Excited levels of an attractive power law, bounded by tangent power laws

In the continuum in three dimensions, H = −∇² + V(r) (ħ = 1, mass ½), with V(r) = −1/r^(3/4). A level (n,ℓ) has n radial nodes and angular momentum ℓ. Bound (0,5), (1,4), (3,1), (4,0), (3,4), (6,0), (0,12), (8,1) and (0,20), with errors relative to each level's binding energy.

Bounds are rounded outwards (lower ones down, upper ones up). Errors and gaps come from the printed numbers.

Here V′ = 0.75/r^(7/4) is positive, and V″ = −1.3125/r^(11/4). If V is a convex function of h(r), each tangent c + a h lies below V and bounds every level from below, by min–max. Concavity gives upper bounds. Any contact radius t is valid. The tables round the best t, and give the tangent's a and c, the level in the potential a h, and the bound that results. Errors are measured from the middle of the node count's intervals, in the last table.

For h = −1/r, rV″ + 2V′ = 0.1875/r^(7/4) is positive, so V is convex in h. Then a = 0.75t^(1/4) and c = −0.25/t^(3/4). The Coulomb levels give E ≥ c − 0.25a²/N², with N = n + ℓ + 1. This is best where t³V′ = 0.75t^(5/4) equals 2N².
level | N | t | a | c | level of a h | lower | error
(0,5) | 6 | 39 | 1.87425 | −0.016019 | −0.024395 | −0.04042 | 1.2%
(1,4) | 6 | 39 | 1.874 | −0.01602 | −0.02439 | −0.0405 | 4.0%
(3,1) | 5 | 29 | 1.7404 | −0.02001 | −0.03029 | −0.0503 | 12%
(4,0) | 5 | 29 | 1.7404 | −0.02001 | −0.03029 | −0.0503 | 17%
(3,4) | 8 | 61 | 2.096 | −0.01145 | −0.01716 | −0.0287 | 7.3%
(6,0) | 7 | 49 | 1.9843 | −0.01350 | −0.02009 | −0.0336 | 18%
(0,12) | 13 | 133 | 2.546972 | −0.0063834 | −0.0095963 | −0.015980 | 0.55%
(8,1) | 10 | 87 | 2.291 | −0.00878 | −0.01312 | −0.0219 | 16%
(0,20) | 21 | 290 | 3.0950 | −0.0035575 | −0.0054303 | −0.008988 | 0.34%

For h = r², rV″ − V′ = −2.0625/r^(7/4) is negative, so V is concave in h. Then a = 0.375/t^(11/4) and c = −1.375/t^(3/4). The oscillator gives E ≤ c + M√a, with M = 4n + 2ℓ + 3. This is best where t³V′ = 0.75t^(5/4) equals 0.5M².
level | M | t | a | c | level of a h | upper | error
(0,5) | 13 | 44 | 0.000011338 | −0.08048 | 0.04377 | −0.0367 | 8.1%
(1,4) | 15 | 55 | 6.138×10⁻⁶ | −0.06808 | 0.03716 | −0.0309 | 21%
(3,1) | 17 | 67 | 3.567×10⁻⁶ | −0.05871 | 0.03211 | −0.0266 | 41%
(4,0) | 19 | 80 | 2.190×10⁻⁶ | −0.05140 | 0.02812 | −0.0232 | 46%
(3,4) | 23 | 109 | 9.356×10⁻⁷ | −0.04076 | 0.02225 | −0.0185 | 31%
(6,0) | 27 | 141 | 4.610×10⁻⁷ | −0.03360 | 0.01833 | −0.0152 | 47%
(0,12) | 27 | 141 | 4.6098×10⁻⁷ | −0.033604 | 0.018332 | −0.01527 | 3.9%
(8,1) | 37 | 230 | 1.200×10⁻⁷ | −0.02328 | 0.01282 | −0.0104 | 45%
(0,20) | 43 | 300 | 5.7803×10⁻⁸ | −0.019075 | 0.010338 | −0.00873 | 2.5%

For h = −1/√r, rV″ + 3V′/2 = −0.1875/r^(7/4) is negative, so V is concave in h. Then a = 1.5/t^(1/4) and c = 0.5/t^(3/4). By scaling, E ≤ c + ε a^(4/3), where ε is a node-count bound for −∇² − 1/√r.
level | ε | t | a | c | level of a h | upper | error
(0,5) | −0.1413 | 40 | 0.59645 | 0.031436 | −0.070943 | −0.03950 | 1.1%
(1,4) | −0.13768 | 42 | 0.5892 | 0.03031 | −0.06801 | −0.0377 | 3.2%
(3,1) | −0.14401 | 38 | 0.60415 | 0.03267 | −0.07355 | −0.0408 | 9.0%
(4,0) | −0.13863 | 42 | 0.5892 | 0.03031 | −0.06848 | −0.0381 | 11%
(3,4) | −0.11021 | 72 | 0.51494 | 0.02023 | −0.04549 | −0.0252 | 5.8%
(6,0) | −0.11012 | 72 | 0.5149 | 0.02023 | −0.04545 | −0.0252 | 12%
(0,12) | −0.084964 | 135 | 0.440056 | 0.0126247 | −0.0284389 | −0.015814 | 0.49%
(8,1) | −0.088177 | 123 | 0.4504 | 0.01354 | −0.03044 | −0.0169 | 11%
(0,20) | −0.06185 | 290 | 0.363489 | 0.0071149 | −0.0160446 | −0.008929 | 0.31%

A validated node count gives the true levels. They are shown with the gap between the best bounds above and the uncertified mean radius:
level | E between | envelope gap | ⟨r⟩
(0,5) | −0.039935 and −0.039934 | 2.3% | 41.7
(1,4) | −0.038943 and −0.038942 | 7.2% | 47.4
(3,1) | −0.04485 and −0.04484 | 21% | 45.4
(4,0) | −0.04305 and −0.04304 | 28% | 49.0
(3,4) | −0.02675 and −0.02674 | 13% | 84.5
(6,0) | −0.02856 and −0.02855 | 29% | 84.7
(0,12) | −0.0158925 and −0.0158924 | 1.0% | 138
(8,1) | −0.01894 and −0.01893 | 26% | 146
(0,20) | −0.0089572 and −0.0089571 | 0.66% | 293

Of the eight steps between these levels in order of energy, the envelopes prove (1,4) < (6,0), (3,4) < (8,1), (8,1) < (0,12) and (0,12) < (0,20). Convexity in −1/r itself (Baumgartner–Grosse–Martin) puts (1,4) above (0,5) and (4,0) above (3,1), in fact by 0.00099 and 0.0018.